Raising a lower bound a few operators at a time: 2 electrons in 4 orbitals of ScHCl₂, with one electron added

ScHCl₂, trigonal planar at the metal. It lies in the yz plane. Bond lengths in Å: Sc–H 1.78. We keep 2 electrons in 4 atom-centred combinations of RHF/def2-SVP orbitals, and freeze the other 54. They are 1 = sd(Sc→H), 2 = s(H), 3 = sd(Sc), 4 = dxy(Sc).

Let a_p and b_p remove an up and a down electron from orbital p, and E_pq = a_p†a_q + b_p†b_q. Then H = Σ h_pq E_pq + ½ Σ (pq|rs) (E_pq E_rs − δ_qr E_ps) is defined by these rounded integrals, with h_pq = h_qp and (pq|rs) = (qp|rs) = (rs|pq). Any others are set to zero. That can drop small repulsion integrals, apart from their mean field, which we add to h. With that and the rounding, this H is only a model of the active space. Energies are in millihartree.
h11 = −466, h22 = −895, h33 = −525, h44 = −503, h12 = −224, h13 = 48, h23 = −2
(11|11) = 374, (11|22) = 290, (11|33) = 362, (11|44) = 403, (22|22) = 641, (22|33) = 254, (22|44) = 264, (33|33) = 412, (33|44) = 437, (44|44) = 538
(12|12) = 16, (13|13) = 44, (14|14) = 11, (23|23) = 4, (34|34) = 17
(11|13) = −79, (11|23) = 14, (22|12) = 30, (22|13) = −29, (22|23) = −9, (33|12) = −5, (33|13) = −78, (33|23) = 19, (44|12) = −8, (44|13) = −93, (44|23) = 22
(12|13) = 4, (13|23) = −8, (14|34) = −6, (24|34) = 2

Here we add one electron, and keep the same orbitals and geometry.

E₀ is the lowest energy of this finite-basis H for N↑ = 2 up and N↓ = 1 down electrons. Write u_p = a_p†a_p and d_p = b_p†b_p for the occupations. ⟨H⟩ is linear in the moments, the expectation values of normal-ordered products, which make up the reduced density matrices (RDMs). As H is real, we can take the state to be real, so that a product and its adjoint have the same moment. Minimizing ⟨H⟩ over all values of the moments that meet a chosen set of necessary conditions is a semidefinite program, and gives a lower bound (the variational 2-RDM method, or bootstrap).

The N-representability conditions that we impose are:
- Sum rules: ⟨(N↑ − 2)X⟩ = ⟨(N↓ − 1)X⟩ = 0, where X is 1, a_p†a_q or b_p†b_q.
- Products of occupations have the moments of some probability distribution over determinants. Any other moment has the box bounds ±0.5.
- The square O†O has ⟨O†O⟩ ≥ 0 for every real combination O of the operators in a chosen basis, so that their moment matrix ⟨A†B⟩ is positive semidefinite. It has a block for each way of changing N↑ and N↓: a†a (with b†b and 1), a†b, b†a, aa, ba, bb, a†a†, a†b†, b†b†, a, b, a† and b†. Complete blocks give the P (pair), Q (hole pair) and G (particle–hole) conditions.

This H is small enough to diagonalize, so we do that first. To make a trial state, we take the main kets of the exact lowest state, and optimize and round their amplitudes. This trial state, which we don't normalize, gives an upper bound. In its kets, pq creates the singlet pair a_p†b_q† + a_q†b_p†, pp creates a_p†b_p†, and a lone p creates a_p†.
ψ = 500|22 3⟩ + 315|12 3⟩ + 133|11 3⟩ − 46|11 2⟩ + 36|22 1⟩ − 36|33 2⟩ − 11|33 1⟩ + 10|13 2⟩
Its energy is U ≈ −1407.096, and its correlation energy, counted from the determinant of its most occupied natural orbitals, is 5.6. The orbitals hold 0.50, 1.50, 1.00 and 0.00 electrons. By the gap we mean U minus the lower bound, and by a gain or loss a rise or fall of the lower bound. We also solve with complete blocks beforehand, and use that bound and E₀ to judge our progress and decide when to stop.

We start with the operators that come nearest to annihilating ψ, those whose ⟨A†A⟩ in ψ is under 0.3 times its average over all states with this number and spin:
Block a†a: a1†a4, a2†a4, a3†a1, a3†a2, a3†a4, u4, b1†b3, b1†b4, b2†b3, b2†b4, d3, b3†b4, b4†b3, d4
Block a†b: all but a1†b1, a1†b2, a2†b1, a2†b2, a4†b1 and a4†b2
Block b†a: b1†a4, b2†a1, b2†a4, b3†a4, b4†a4
Block aa: all but a3a1 and a3a2
Block ba: all but b1a1, b2a1, b1a2, b2a2, b1a3 and b2a3
Block a†a†: all but a1†a4† and a2†a4†
Block a†b†: a2†b2†, a3†b1†, a3†b2†, a3†b3†, a3†b4†
Block b†b†: b1†b2†
Block a: a4
Block b: b3, b4
Block a†: a3†
The bound is then −1952.

At each step we look for single operators or small groups that would rule out the current minimizer, and shortlist them, mainly by cheap estimates that use ψ. We try each candidate by solving again, and keep the one that raises the bound most per operator. Those that we show or work through are picked afterwards: the winner, and a sample that favours large gains and violations. Choices are made before rounding, and ties or very near ties are broken arbitrarily. Gains, losses and computed bounds follow from the rounded gaps, so a very small gain or loss shows as zero. Moments, matrix entries, weights and other diagnostics are each rounded from unrounded values, so they can disagree in the last digits, or show as zero when small. Numbers are computed in floating point unless they are called proved. Proved bounds are rounded outwards, and the windows between them come from the printed numbers, as do percentages. By the minimizer we mean the optimal moments, taken near their analytic centre if they aren't unique.

The dual solution is a certificate: it writes ⟨H⟩ as the bound plus nonnegative terms, such as weighted squares. A term's slack is its value in ψ, so the slacks add up to the gap and show where the bound, or ψ, falls short. In a tight certificate, an operator's square can therefore have a large weight only if the operator nearly annihilates ψ. A certificate's split into squares isn't unique, so squares that we quote in different places can come from different splits. In tables, O combines the new operators, and perhaps some already in the basis, so that its square has a negative average at the minimizer.

Step 1. The gap is 545. We try 29 candidates, and show 8.
Terms with most slack, taking at most one from each block: 100(0.5 − ⟨u1b1†b3⟩) has 50; 100(0.5 − ⟨d1a1†a3⟩) has 47; 88(0.5 + ⟨a1†b3†b1a3⟩) has 43.
The off-diagonal moments that lower the minimizer's energy most, relative to ψ, are ⟨u1b1†b3⟩ = 0.5 (0.00 in ψ; coefficient −158 in ⟨H⟩, counting every term with this moment), ⟨d1a1†a3⟩ = 0.5 (0.03 in ψ; coefficient −158 in ⟨H⟩) and ⟨u3b1†b3⟩ = 0.5 (0.03 in ψ; coefficient −156 in ⟨H⟩).
add | O | ⟨O†O⟩ | in ψ | gain
u1 | u1 − a3†a2 | −1.0 | 0.34 | 74
d1 | a3†a1 − d1 | −1.0 | 0.19 | 109
a1†b1 | a1†b1 − a2†b3 | −1.0 | 0.21 | 102
b1a1, b1a3 | b1a1 − b3a1 − b1a3 | −3.0 | 0.20 | 232
b1a3 | b3a1 + b1a3 | −1.0 | 0.23 | 117
a1†b3† | a3†b1† − a3†b2† + 0.7 a1†b3† | −0.91 | 0.38 | 20
b2†b3† | b1†b2† − b2†b3† | −1.0 | 0.19 | 59
b1 | b1 − b3 | −1.0 | 0.19 | 59
We keep b1a3, which takes a pair from sd(Sc→H) and sd(Sc).

Step 2. The gap is 428. We try 29 candidates, and show 10.
(a) The minimizer has ⟨u1b1†b3⟩ = 0.5 (0.00 in ψ; coefficient −158 in ⟨H⟩), ⟨u1d1⟩ = 0 and ⟨u1d3⟩ = 0. For O = b1a1 − b3a1,
⟨O†O⟩ = ⟨u1d1⟩ + ⟨u1d3⟩ − 2⟨u1b1†b3⟩ = 0.00 + 0.00 − 1.00 = −1.00, against 0.04 in ψ.
Adding b1a1 would constrain ⟨d1a1†a3⟩, ⟨u1b1†b3⟩, ⟨a1†b1†b4a4⟩ and ⟨a1†b1†b3a2⟩, whose box-bound terms have slack 47 + 44 + 11 + 4 = 106. It gains 115.
(b) The minimizer has ⟨d1⟩ = 0, ⟨d3⟩ = 0 and ⟨b1†b3⟩ = 0. For O = a1†b1 + a1†b3,
⟨O†O⟩ = [⟨d1⟩ − ⟨u1d1⟩] + [⟨d3⟩ − ⟨u1d3⟩] + 2[⟨b1†b3⟩ − ⟨u1b1†b3⟩] = 0.00 + 0.00 − 1.00 = −1.00, against 0.25 in ψ.
Adding a1†b1 would constrain ⟨d1a1†a3⟩, ⟨u1b1†b3⟩, ⟨a1†b2†b1a3⟩ and ⟨a1†b3†b1a2⟩, whose box-bound terms have slack 47 + 44 + 4 + 4 = 99. It gains 98.
(c) The minimizer has ⟨d1a1†a3⟩ = 0.5 (0.03 in ψ; coefficient −158 in ⟨H⟩), ⟨u1⟩ = 0 and ⟨u1u3⟩ = 0. For O = a3†a1 − d1,
⟨O†O⟩ = [⟨u1⟩ − ⟨u1u3⟩] + ⟨d1⟩ − 2⟨d1a1†a3⟩ = 0.00 + 0.00 − 1.00 = −1.00, against 0.19 in ψ.
Adding d1 would constrain ⟨d1a1†a3⟩, whose box-bound term has slack 47. It gains 50.
Gains from other candidates: u2 → 31; b3†b2 → 19; a2†b2 → 28; b2†a3 → 50; b1a1, b2a1 and b1a2 → 222; b2a3 → 93; a1†b2† and a2†b1† → 131.
We keep b1a1, which takes a pair from sd(Sc→H). The new certificate has b1a1 in the square of b1a1 − 0.4 b1a3 − 0.39 b3a1 + 0.28 b3a3 + …, with weight 129, and its cross terms with b1a1 supply −103 of the coefficient −158 of ⟨d1a1†a3⟩ in ⟨H⟩.

Step 3. The gap is 313. We try 29 candidates, and show 9.
Slack in each block or other part of the certificate, leaving out any that rounds to zero: box bounds 221, determinants 63, ba 26, a†b† 3.
Terms with most slack: 146⟨u1u3d2⟩ has 31; 370(0.5 − ⟨a1†a2⟩) has 27; 338(0.5 − ⟨b1†b2⟩) has 26.
(a) The minimizer has ⟨a1†b1†b2a3⟩ = −0.5 (0.05 in ψ; coefficient 8 in ⟨H⟩), ⟨a1†b3†b2a3⟩ = 0.5 (−0.01 in ψ; coefficient −16 in ⟨H⟩), ⟨u1d1⟩ = 0, ⟨u1d3⟩ = 0, ⟨u3d2⟩ = 1 and ⟨u1b1†b3⟩ = 0. For O = b1a1 − b3a1 + 0.7 b2a3,
⟨O†O⟩ = ⟨u1d1⟩ + ⟨u1d3⟩ + 0.49⟨u3d2⟩ − 2⟨u1b1†b3⟩ + 1.4⟨a1†b1†b2a3⟩ − 1.4⟨a1†b3†b2a3⟩ = 0.00 + 0.00 + 0.49 + 0.00 − 0.70 − 0.70 = −0.91, against 0.49 in ψ.
Adding b2a3 would constrain ⟨a1†b3†b2a3⟩, ⟨u3b2†b3⟩, ⟨u3b1†b2⟩, ⟨a1†b1†b2a3⟩ and 2 more, whose box-bound terms have slack 8 + 8 + 5 + 4 + 6 = 31. It gains 95.
(b) The minimizer has ⟨a1†b2†b1a2⟩ = −0.5 (0.21 in ψ; coefficient 32 in ⟨H⟩), ⟨u1b1†b2⟩ = 0.5 (0.09 in ψ; coefficient 0 in ⟨H⟩), ⟨d2a1†a2⟩ = 0 (0.34 in ψ; coefficient 60 in ⟨H⟩), ⟨u1⟩ = 0, ⟨u2⟩ = 1, ⟨u1d2⟩ = 0, ⟨u2d2⟩ = 1 and ⟨a1†a2⟩ = 0.5. For O = b1†a1 + b2†a1 − b2†a2,
⟨O†O⟩ = [⟨u1⟩ − ⟨u1d1⟩] + [⟨u1⟩ − ⟨u1d2⟩] + [⟨u2⟩ − ⟨u2d2⟩] − 2⟨u1b1†b2⟩ + 2⟨a1†b2†b1a2⟩ − 2[⟨a1†a2⟩ − ⟨d2a1†a2⟩] = 0.00 + 0.00 + 0.00 − 1.00 − 1.00 − 1.00 = −3.00, against 0.52 in ψ.
Adding b1†a1 and b2†a2 would constrain ⟨a1†a2⟩, ⟨u1b1†b2⟩ and ⟨a1†b2†b1a2⟩, whose box-bound terms have slack 27 + 24 + 23 = 74. They gain 76, and separately they gain 30 and 30.
(c) For O = b1a1 − b2a1,
⟨O†O⟩ = ⟨u1d1⟩ + ⟨u1d2⟩ − 2⟨u1b1†b2⟩ = 0.00 + 0.00 − 1.00 = −1.00, against 0.07 in ψ.
Adding b2a1 would constrain ⟨u1b1†b2⟩, ⟨u1b2†b3⟩ and ⟨a1†b2†b1a3⟩, whose box-bound terms have slack 24 + 23 + 4 = 51. It gains 57.
Gains from other candidates: a1†b1, a2†b1 and a2†b2 → 112; a2†b2 → 28; b2a1 and b1a2 → 107; b2a1 and b2a3 → 159; b2a2 → 15; a1†b3† → 13.
We keep b2a3, which takes a pair from s(H) and sd(Sc). The operator b2a3 − 1.8 b1a3 takes an electron from the antibonding combination of s(H) and sd(Sc→H), φ2 − 1.8φ1 (where φ_p is orbital p), which holds only 0.005 down electrons. So its square averages to only 0.017 in ψ, against 0.75 for b2a3 alone. The new certificate has b2a3 in the square of b1a3 − 0.65 b2a3 − 0.15 b3a3 + 0.04 b3a1 + …, with weight 306, and its cross terms with b2a3 supply all of the coefficient −16 of ⟨a1†b3†b2a3⟩ in ⟨H⟩.

Step 4. The gap is 217.5. We try 29 candidates, and show 8.
Terms with most slack: 146⟨u1u3d2⟩ has 31; 382(0.5 − ⟨a1†a2⟩) has 28.
(a) The minimizer has ⟨u1b2†b3⟩ = −0.5 (0.01 in ψ; coefficient 28 in ⟨H⟩), ⟨u1d2⟩ = 0 and ⟨u1d3⟩ = 0.00. For O = b2a1 + b3a1,
⟨O†O⟩ = ⟨u1d2⟩ + ⟨u1d3⟩ + 2⟨u1b2†b3⟩ = 0.00 + 0.00 − 1.00 = −1.00, against 0.23 in ψ.
Adding b2a1 would constrain ⟨u1b1†b2⟩, ⟨a1†b2†b1a3⟩ and ⟨u1b2†b3⟩, whose box-bound terms have slack 24 + 4 + 2 = 30. It gains 63.6.
(b) The minimizer has ⟨a1†b2†b1a2⟩ = −0.5 (0.21 in ψ; coefficient 32 in ⟨H⟩) and ⟨a2†a3⟩ = 0.50 (−0.04 in ψ; coefficient −4 in ⟨H⟩). For A = a2†b1†, B = a3†b1† and C = a1†b2†,
⟨A†A⟩ = 1 − ⟨u2⟩ − ⟨d1⟩ + ⟨u2d1⟩ = 0
⟨A†B⟩ = −⟨a2†a3⟩ + ⟨d1a2†a3⟩ = −0.50, ⟨B†B⟩ = 1 − ⟨u3⟩ − ⟨d1⟩ + ⟨u3d1⟩ = 0.01
⟨A†C⟩ = ⟨a1†b2†b1a2⟩ = −0.5, ⟨B†C⟩ = ⟨a1†b2†b1a3⟩ = −0.5, ⟨C†C⟩ = 1 − ⟨u1⟩ − ⟨d2⟩ + ⟨u1d2⟩ = 0.30
So O = A + B + 0.8C has ⟨O†O⟩ = −2.4, against 0.76 in ψ.
Adding a1†b2† and a2†b1† would constrain ⟨a1†a2⟩, ⟨a1†b2†b1a2⟩ and ⟨a1†b2†b1a3⟩, whose box-bound terms have slack 28 + 23 + 4 = 55. They gain 79.6, and separately they gain 33.3 and 30.4.
(c) The minimizer has ⟨u1⟩ = 0.01, ⟨d3⟩ = 0.00 and ⟨d2d3⟩ = 0. For O = u1 + b2†b3,
⟨O†O⟩ = ⟨u1⟩ + [⟨d3⟩ − ⟨d2d3⟩] + 2⟨u1b2†b3⟩ = 0.01 + 0.00 − 1.00 = −0.99, against 0.28 in ψ.
Adding u1 would constrain ⟨u1b2†b3⟩, whose box-bound term has slack 2. It gains 22.8.
Gains from other candidates: d2 → 7.9; a1†b1, a2†b1 and a2†b2 → 105.8; a2†b2 → 22.7; b1†a1 → 29.7; b1†a2 → 12.8.
We keep b2a1, which takes a pair from sd(Sc→H) and s(H).

Step 5. The gap is 153.9. We try 29 candidates, and show 12.
(a) The minimizer has ⟨d2a1†a2⟩ = 0.00 (0.34 in ψ; coefficient 60 in ⟨H⟩), ⟨u2⟩ = 1.00 (0.75 in ψ), ⟨u1⟩ = 0.03, ⟨d2⟩ = 0.68, ⟨u1d2⟩ = 0.01, ⟨u2d2⟩ = 0.68 and ⟨a1†a2⟩ = 0.5. For O = a2†b2† + 0.7 a1†b2†,
⟨O†O⟩ = [1 − ⟨u2⟩ − ⟨d2⟩ + ⟨u2d2⟩] + 0.49[1 − ⟨u1⟩ − ⟨d2⟩ + ⟨u1d2⟩] + 1.4[⟨d2a1†a2⟩ − ⟨a1†a2⟩] = 0.00 + 0.15 − 0.70 = −0.55, against 0.014 in ψ.
Adding a1†b2† would constrain ⟨a1†a2⟩, whose box-bound term has slack 28. It gains 29.1.
(b) The minimizer has ⟨a1†b3†b1a2⟩ = −0.5 (0.01 in ψ; coefficient 8 in ⟨H⟩), ⟨d1⟩ = 0.31, ⟨d3⟩ = 0.01, ⟨u1d1⟩ = 0.01 and ⟨u2d3⟩ = 0.01. For O = a2†b3 − 0.7 a1†b1,
⟨O†O⟩ = [⟨d3⟩ − ⟨u2d3⟩] + 0.49[⟨d1⟩ − ⟨u1d1⟩] + 1.4⟨a1†b3†b1a2⟩ = 0.00 + 0.15 − 0.70 = −0.55, against 0.11 in ψ.
Adding a1†b1 would constrain ⟨a1†b3†b1a2⟩, whose box-bound term has slack 4. It gains 4.0.
(c) The minimizer has ⟨a1†b2†b1a2⟩ = −0.5 (0.21 in ψ; coefficient 32 in ⟨H⟩), ⟨d1a1†a2⟩ = 0.5 (0.09 in ψ; coefficient 0 in ⟨H⟩), ⟨u2d1⟩ = 0.31 and ⟨u1b1†b2⟩ = 0.01. For O = b1a2 − 0.9 b1a1 + 0.9 b2a1,
⟨O†O⟩ = ⟨u2d1⟩ + 0.81⟨u1d1⟩ + 0.81⟨u1d2⟩ − 1.8⟨d1a1†a2⟩ + 1.8⟨a1†b2†b1a2⟩ − 1.62⟨u1b1†b2⟩ = 0.31 + 0.01 + 0.01 − 0.90 − 0.90 − 0.02 = −1.49, against 0.48 in ψ.
Adding b1a2 would constrain ⟨d1a1†a2⟩, ⟨a1†b2†b1a2⟩ and ⟨a1†b3†b1a2⟩, whose box-bound terms have slack 25 + 23 + 4 = 52. It gains 48.2.
Gains from other candidates: the constant → 0.9; u1 → 1.0; a2†b2 → 1.0; b1†a1 and b2†a2 → 42.3; b2†a2 → 24.7; a2†a4† → 1.0; a1†b1† and a1†b2† → 45.9; a1†b1†, a1†b2† and a2†b1† → 112.6; a2†b3† → 1.0.
We keep b1a2, which takes a pair from sd(Sc→H) and s(H). The operator b1a2 − 1.7 b1a1 takes an electron from the antibonding combination of s(H) and sd(Sc→H), φ2 − 1.7φ1, which holds only 0.012 up electrons. So its square averages to only 0.031 in ψ, against 0.20 for b1a2 alone. The new certificate has b1a2 in the square of b1a1 − 0.53 b2a1 + 0.23 b3a3 − 0.19 b1a2 + …, with weight 159, and its cross terms with b1a2 supply all of the coefficient 32 of ⟨a1†b2†b1a2⟩ in ⟨H⟩.

Step 6. The gap is 105.7. We try 29 candidates, and show 11.
Terms with most slack: 381(0.5 − ⟨a1†a2⟩) has 28; the square of b2a1 + 0.38 b1a1 − 0.18 b2a3 + 0.1 b3a1 + … with weight 81 has 28.
(a) The minimizer has ⟨a1†b1†b2a2⟩ = −0.5 (0.14 in ψ; coefficient 32 in ⟨H⟩), ⟨u1⟩ = 0.04 (0.26 in ψ), ⟨u2⟩ = 1.00, ⟨u1d2⟩ = 0.02 and ⟨u2d1⟩ = 0.32. For O = b2†a1 − 0.5 b1†a2,
⟨O†O⟩ = [⟨u1⟩ − ⟨u1d2⟩] + 0.25[⟨u2⟩ − ⟨u2d1⟩] + ⟨a1†b1†b2a2⟩ = 0.02 + 0.17 − 0.50 = −0.31, against 0.32 in ψ.
Adding b1†a2 would constrain ⟨a1†b1†b2a2⟩, whose box-bound term has slack 21. It gains 11.8.
(b) The minimizer has ⟨u1a2†a3⟩ = 0.50 (−0.04 in ψ; coefficient 20 in ⟨H⟩) and ⟨u2u3⟩ = 0.96. For O = u1 − a3†a2,
⟨O†O⟩ = ⟨u1⟩ + [⟨u2⟩ − ⟨u2u3⟩] − 2⟨u1a2†a3⟩ = 0.04 + 0.04 − 1.00 = −0.92, against 0.34 in ψ.
Adding u1 gains 1.0. The new minimizer satisfies this square mainly by moving ⟨u1a2†a3⟩ from 0.50 to 0.04.
(c) The minimizer has ⟨u1d1⟩ = 0.02, ⟨u2d2⟩ = 0.67, ⟨u1b1†b2⟩ = 0.01 and ⟨d2a1†a2⟩ = 0.46. For O = b1a1 − 0.9 b2a1 + 0.9 b2a2,
⟨O†O⟩ = ⟨u1d1⟩ + 0.81⟨u1d2⟩ + 0.81⟨u2d2⟩ − 1.8⟨u1b1†b2⟩ + 1.8⟨a1†b1†b2a2⟩ − 1.62⟨d2a1†a2⟩ = 0.02 + 0.02 + 0.54 − 0.02 − 0.90 − 0.75 = −1.09, against 0.20 in ψ.
Adding b2a2 would constrain ⟨a1†b1†b2a2⟩ and ⟨d2a2†a3⟩, whose box-bound terms have slack 21 + 1 = 22. It gains 54.0.
Gains from other candidates: a2†a1 → 1.3; a2†b2 → 1.3; b1†a1 and b1†a2 → 38.0; a3a1 → 1.0; a1†b1† → 15.7; a2†b1† → 1.8; a2†b4† → 1.0; a1 and a2 → 13.2.
We keep b2a2, which takes a pair from s(H). The operator b2a2 − 1.8 b1a2 takes an electron from the antibonding combination of s(H) and sd(Sc→H), φ2 − 1.8φ1, which holds only 0.005 down electrons. So its square averages to only 0.010 in ψ, against 0.54 for b2a2 alone. The new certificate has b2a2 in the square of b2a1 − 0.51 b2a2 − 0.25 b1a1 + 0.16 b1a2 + …, with weight 128, and its cross terms with b2a2 supply all of the coefficient 32 of ⟨a1†b1†b2a2⟩ in ⟨H⟩.

Step 7. The gap is 51.7. We try 28 candidates, and show 11.
Slack by part: box bounds 18, determinants 17, ba 8, a†b† 9.
(a) The minimizer has ⟨u2⟩ = 1.00 (0.75 in ψ). For A = a2†b3† and B = a1†b3†,
⟨A†A⟩ = 1 − ⟨u2⟩ − ⟨d3⟩ + ⟨u2d3⟩ = 0
⟨A†B⟩ = −⟨a1†a2⟩ + ⟨d3a1†a2⟩ = −0.50, ⟨B†B⟩ = 1 − ⟨u1⟩ − ⟨d3⟩ + ⟨u1d3⟩ = 0.72
So O = A + 0.5B has ⟨O†O⟩ = −0.32, against 0.010 in ψ.
Adding a1†b3† and a2†b3† gains 41.8, and separately they gain 0.2 and 0.3.
(b) The minimizer has ⟨u2⟩ = 1.00 (0.75 in ψ), ⟨u1⟩ = 0.27 and ⟨a1†a2⟩ = 0.5. For O = a2† + 0.5 a1†,
⟨O†O⟩ = [1 − ⟨u2⟩] + 0.25[1 − ⟨u1⟩] − ⟨a1†a2⟩ = 0.00 + 0.18 − 0.50 = −0.32, against 0.010 in ψ.
Adding a1† and a2† gains 41.6, and separately they gain 0.0 and 0.1.
(c) The minimizer has ⟨a1†b1†b2a2⟩ = 0.24 (0.14 in ψ; coefficient 32 in ⟨H⟩), ⟨d1⟩ = 0.33, ⟨d2⟩ = 0.66, ⟨u1d1⟩ = 0.10 and ⟨u2d2⟩ = 0.66. For O = a2†b2† − 0.4 a1†b1†,
⟨O†O⟩ = [1 − ⟨u2⟩ − ⟨d2⟩ + ⟨u2d2⟩] + 0.16[1 − ⟨u1⟩ − ⟨d1⟩ + ⟨u1d1⟩] − 0.8⟨a1†b1†b2a2⟩ = 0.000 + 0.080 − 0.192 = −0.112, against 0.010 in ψ.
Adding a1†b1† gains 26.1.
Gains from other candidates: a2†a1 → 1.0; a2†a3 → 0.2; a2†b1 → 1.1; a2†b2 → 1.2; a3a1 and a3a2 → 42.4; a1†a4† and a2†a4† → 42.4; a1†b2† → 24.0; a2†b3† → 0.3.
We keep a1†b1†, which puts a pair into sd(Sc→H). To see why a2†b2† and a1†b1† go together, note that a2†b2†|11 3⟩ = a1†b1†|22 3⟩. These kets have amplitudes 133 and 500 in ψ, so they cancel in a2†b2† − 0.27 a1†b1†. Its square averages to 0.00047 in ψ, against 0.038 for a2†b2† alone. The new certificate has a1†b1† in the square of a2†b2† − 0.18 a1†b1† + 0.13 a3†b2† + 0.03 a3†b1† + …, with weight 506.

Step 8. The gap is 25.58. We try 23 candidates, and show 10.
Slack by part: box bounds 10.7, determinants 9.1, a†b 0.1, ba 2.8, a†b† 2.9.
Terms with most slack: 146(0.5 − ⟨a1†a2⟩) has 11; 43⟨u1u3d2⟩ has 9; the square of a2†b2† − 0.17 a1†b1† − 0.03 a3†b2† + … with weight 529 has 2.9.
(a) The minimizer has ⟨u2⟩ = 0.99 (0.75 in ψ), ⟨a1†a2⟩ = 0.5 (0.43 in ψ; coefficient −448 in ⟨H⟩) and ⟨u1⟩ = 0.30. For O = a2† + 0.5 a1†,
⟨O†O⟩ = [1 − ⟨u2⟩] + 0.25[1 − ⟨u1⟩] − ⟨a1†a2⟩ = 0.01 + 0.18 − 0.50 = −0.31, against 0.010 in ψ.
Adding a1† and a2† would constrain ⟨a1†a2⟩, whose box-bound term has slack 10.7. They gain 22.96, though neither helps alone.
(b) The minimizer has ⟨u2⟩ = 0.99 (0.75 in ψ) and ⟨a1†a2⟩ = 0.5 (0.43 in ψ; coefficient −448 in ⟨H⟩). For A = a2†b1† and B = a1†b1†,
⟨A†A⟩ = 1 − ⟨u2⟩ − ⟨d1⟩ + ⟨u2d1⟩ = 0.00
⟨A†B⟩ = −⟨a1†a2⟩ + ⟨d1a1†a2⟩ = −0.44, ⟨B†B⟩ = 1 − ⟨u1⟩ − ⟨d1⟩ + ⟨u1d1⟩ = 0.51
So O = A + 0.6B has ⟨O†O⟩ = −0.34, against 0.001 in ψ.
Adding a2†b1† would constrain ⟨a1†a2⟩, whose box-bound term has slack 10.7. It gains 24.14.
(c) The minimizer has ⟨u2d2⟩ = 0.77 (0.54 in ψ), ⟨d2a1†a2⟩ = 0.44 (0.34 in ψ; coefficient 60 in ⟨H⟩), ⟨d2⟩ = 0.77 and ⟨u1d2⟩ = 0.26. For O = a2†b2 + 0.6 a1†b2,
⟨O†O⟩ = [⟨d2⟩ − ⟨u2d2⟩] + 0.36[⟨d2⟩ − ⟨u1d2⟩] − 1.2⟨d2a1†a2⟩ = 0.00 + 0.18 − 0.53 = −0.35, against less than 0.001 in ψ.
Adding a1†b2 and a2†b2 gains 24.18, and separately they gain 0.28 and 1.21.
Gains from other candidates: a2†a1 → 0.51; a2†a1 and u2 → 22.84; a1†b1 → 0.37; a1†b2 → 0.28; a2†b1 → 0.32; a1†a4† and a2†a4† → 22.96; a2†b3† → 0.07.
We keep a2†b1†, which puts a pair into sd(Sc→H) and s(H). The operator a2†b1† + 0.6 a1†b1† puts an electron into the bonding combination of s(H) and sd(Sc→H), φ2 + 0.6φ1, which already holds 1.00 up electrons. So its square averages to only 0.0007 in ψ, against 0.21 for a2†b1† alone. The new certificate has a2†b1† in the square of a2†b1† + 0.59 a1†b1† + 0.29 a2†b2† − 0.23 a3†b2† + …, with weight 115, and its cross terms with a2†b1† supply −134 of the coefficient −448 of ⟨a1†a2⟩ in ⟨H⟩.

If a square averages to −v at the minimizer, forcing it up to zero should raise the bound by about kv²/2, where k is its stiffness. A new operator often gains more than that, since it allows other squares too. One extra solve gives the stiffness of every square: 1/k = gᵀ(∇²Φ)⁻¹g, where g is the gradient of that average with respect to the independent moments, and Φ = −μ Σ log det is the interior-point solver's barrier, summed over the blocks and scalar inequalities, at the central path's point with μ = gap/200. These estimates can be a poor guide, so we leave them out at steps where box bounds account for much of the gap.

Step 9. The gap is 1.439. We try 21 candidates, and show 8.
Terms with most slack: the square of b1a3 − 0.55 b2a3 − 0.27 b1a1 − 0.26 b3a2 + … with weight 154 has 0.88.
(a) The minimizer has ⟨u2d2⟩ = 0.526 (0.541 in ψ). For A = a2†b2† and B = a1†b2†,
⟨A†A⟩ = 1 − ⟨u2⟩ − ⟨d2⟩ + ⟨u2d2⟩ = 0.0355
⟨A†B⟩ = −⟨a1†a2⟩ + ⟨d2a1†a2⟩ = −0.0907, ⟨B†B⟩ = 1 − ⟨u1⟩ − ⟨d2⟩ + ⟨u1d2⟩ = 0.212
So O = A + 0.4B has ⟨O†O⟩ = −0.0031, against 0.00029 in ψ.
Adding a1†b2† would give the enlarged matrix the lowest eigenvalue −0.0039, whose eigenvector's square has stiffness 6900, which suggests a gain of 0.052. It gains 0.799.
(b) The minimizer has ⟨a2†b3†b1a3⟩ = −0.007 (0.003 in ψ; coefficient −16 in ⟨H⟩) and ⟨u3d3⟩ = 0.008 (0.003 in ψ). For A = a3†b3, B = a1†b3 and C = a2†b1,
⟨A†A⟩ = ⟨d3⟩ − ⟨u3d3⟩ = 0.0003
⟨A†B⟩ = −⟨d3a1†a3⟩ = 0.0007, ⟨B†B⟩ = ⟨d3⟩ − ⟨u1d3⟩ = 0.005
⟨A†C⟩ = −⟨a2†b3†b1a3⟩ = 0.0073, ⟨B†C⟩ = −⟨a1†b1†b3a2⟩ = −0.010, ⟨C†C⟩ = ⟨d1⟩ − ⟨u2d1⟩ = 0.032
So O = A − 0.6B − 0.4C has ⟨O†O⟩ = −0.0043, against 0.0037 in ψ.
Adding a2†b1 would give eigenvalue −0.0043 and stiffness 4200, so we expect 0.039. It gains 0.155.
Gains from other candidates: a1†a3 and a2†a3 → 0.166; a1†b1 and a2†b2 → 0.636; a1†b2 → 0.227; a1†b2 and a2†b2 → 0.307; a1†b3† → 0.351; a1†b3† and a2†b3† → 0.832.
We keep a1†b2†, which puts a pair into sd(Sc→H) and s(H). The operator a1†b2† + 0.6 a1†b1† puts an electron into the bonding combination of s(H) and sd(Sc→H), φ2 + 0.6φ1, which already holds 0.99 down electrons. So its square averages to only 0.0038 in ψ, against 0.20 for a1†b2† alone. The new certificate has a1†b2† in the square of a2†b2† + 0.64 a1†b2† + 0.36 a1†b1† − 0.34 a3†b2† + …, with weight 217, and its cross terms with a1†b2† supply −277 of the coefficient −448 of ⟨a1†a2⟩ in ⟨H⟩.

Step 10. The gap is 0.640. We try 18 candidates, and show 11.
Slack by part: a†b 0.02, ba 0.53, a†b† 0.09.
(a) The minimizer has ⟨u1⟩ = 0.2623 (0.2593 in ψ) and ⟨u1b1†b2⟩ = 0.0924 (0.0937 in ψ; coefficient 0 in ⟨H⟩). For A = a1†b2†, B = a1†b1† and C = a1†b3†,
⟨A†A⟩ = 1 − ⟨u1⟩ − ⟨d2⟩ + ⟨u1d2⟩ = 0.2069
⟨A†B⟩ = −⟨b1†b2⟩ + ⟨u1b1†b2⟩ = −0.3310, ⟨B†B⟩ = 1 − ⟨u1⟩ − ⟨d1⟩ + ⟨u1d1⟩ = 0.5349
⟨A†C⟩ = −⟨b2†b3⟩ + ⟨u1b2†b3⟩ = −0.044, ⟨B†C⟩ = −⟨b1†b3⟩ + ⟨u1b1†b3⟩ = −0.027, ⟨C†C⟩ = 1 − ⟨u1⟩ − ⟨d3⟩ + ⟨u1d3⟩ = 0.73
So O = A + 0.6B + 0.1C has ⟨O†O⟩ = −0.0025, against 0.00065 in ψ.
Adding a1†b3† would give eigenvalue −0.0029 and stiffness 38000, so we expect 0.16. It gains 0.221.
(b) The minimizer has ⟨a1†b3†b1a3⟩ = −0.016 (−0.007 in ψ; coefficient 88 in ⟨H⟩) and ⟨a1†b2†b1a2⟩ = 0.211 (0.207 in ψ; coefficient 32 in ⟨H⟩). For A = a3†b3, B = a1†b1 and C = a2†b2,
⟨A†A⟩ = ⟨d3⟩ − ⟨u3d3⟩ = 0.001
⟨A†B⟩ = −⟨a1†b3†b1a3⟩ = 0.016, ⟨B†B⟩ = ⟨d1⟩ − ⟨u1d1⟩ = 0.203
⟨A†C⟩ = −⟨a2†b3†b2a3⟩ = −0.007, ⟨B†C⟩ = −⟨a1†b2†b1a2⟩ = −0.211, ⟨C†C⟩ = ⟨d2⟩ − ⟨u2d2⟩ = 0.215
So O = A − 0.9B − 0.8C has ⟨O†O⟩ = −0.018, against 0.0003 in ψ.
Adding a1†b1 and a2†b2 would give eigenvalue −0.0083 and stiffness 1300, so we expect 0.045. They gain 0.607, and separately they gain 0.133 and 0.031.
Gains from other candidates: a1†a3 and a2†a3 → 0.013; a4†a1 → 0.013; a4†a2 → 0.015; a1†b2 → 0.168; a1†b2 and a2†b2 → 0.571; a2†b1 → 0.109; a1†b3† and a2†b3† → 0.312; a2†b3† → 0.209; a4†b4† → 0.034.
We keep a1†b1 and a2†b2. Note that a1†b1|12 3⟩ = −a2†b2|12 3⟩ and a1†b1|13 2⟩ = a2†b2|12 3⟩. In ψ, |12 3⟩ and |13 2⟩ have amplitudes 315 and 10, so they cancel in a1†b1 + 0.97 a2†b2. Its square averages to less than 0.0001 in ψ, against 0.20 for a1†b1 alone. The new certificate has a2†b2 in the square of a1†b1 + 0.98 a2†b2 − 0.16 a1†b3 − 0.011 a3†b3 + …, with weight 170, and its cross terms with a2†b2 supply 3.7 of the coefficient 8 of ⟨a2†b3†b2a3⟩ in ⟨H⟩.

With 11 operators added, the bound is −1407.129 and the gap is 0.033. We stop here, because little is left to gain in this way.

To judge what completing one block would gain, we can add up kv²/2 over the negative eigenvectors that it would have at the last minimizer:
block | lowest eigenvalue | Σ kv²/2 | gain
a†a | −0.00058 | 0.033 | 0.026
a†b | −0.00069 | 0.022 | 0.027
b†a | 0 | 0 | 0.000
aa | 0 | 0 | 0.000
bb | −0.00024 | 0.012 | 0.012
a†a† | 0 | 0 | 0.000
a†b† | −0.00030 | 0.018 | 0.025
b†b† | 0.0007 | 0 | 0.000
Completing every block, which gives all of P, Q and G, would leave a gap of 0.005. Adding the T1 and T2 conditions as well, ⟨O†O + OO†⟩ ≥ 0 for every cubic O, would leave 0.005.

The sum-of-squares certificate for the conditions that we chose, rounded to rational numbers and verified in exact arithmetic, proves E₀ ≥ −1407.130. These are some of its main squares:
weight | operator | slack
611 | a2†b2† + 0.25 a1†b2† + 0.24 a2†b1† − 0.09 a3†b1† + … | 0.001
338 | b1a1 − 0.33 b1a3 + 0.27 b3a3 − 0.2 b2a1 + … | 0.0001
170 | a1†b1 + 0.98 a2†b2 − 0.15 a1†b3 − 0.15 a3†b2 + … | <0.0001
170 | b2a2 − 0.83 b2a1 − 0.78 b1a2 + 0.31 b1a3 + … | 0.001
80 | b3a2 − 0.39 b2a1 + 0.28 b1a2 + 0.24 b3a3 + … | 0.002
61 | a1†b1† + 0.76 a2†b1† + 0.75 a1†b2† − 0.59 a3†b3† + … | 0.002

With the trial state, we have proved −1407.130 ≤ E₀ ≤ −1407.096, a window of 0.034, or 0.61% of ψ's correlation energy. Our earlier diagonalization gave E₀ ≈ −1407.101, so the lower bound is off by 0.029 and the upper by 0.005.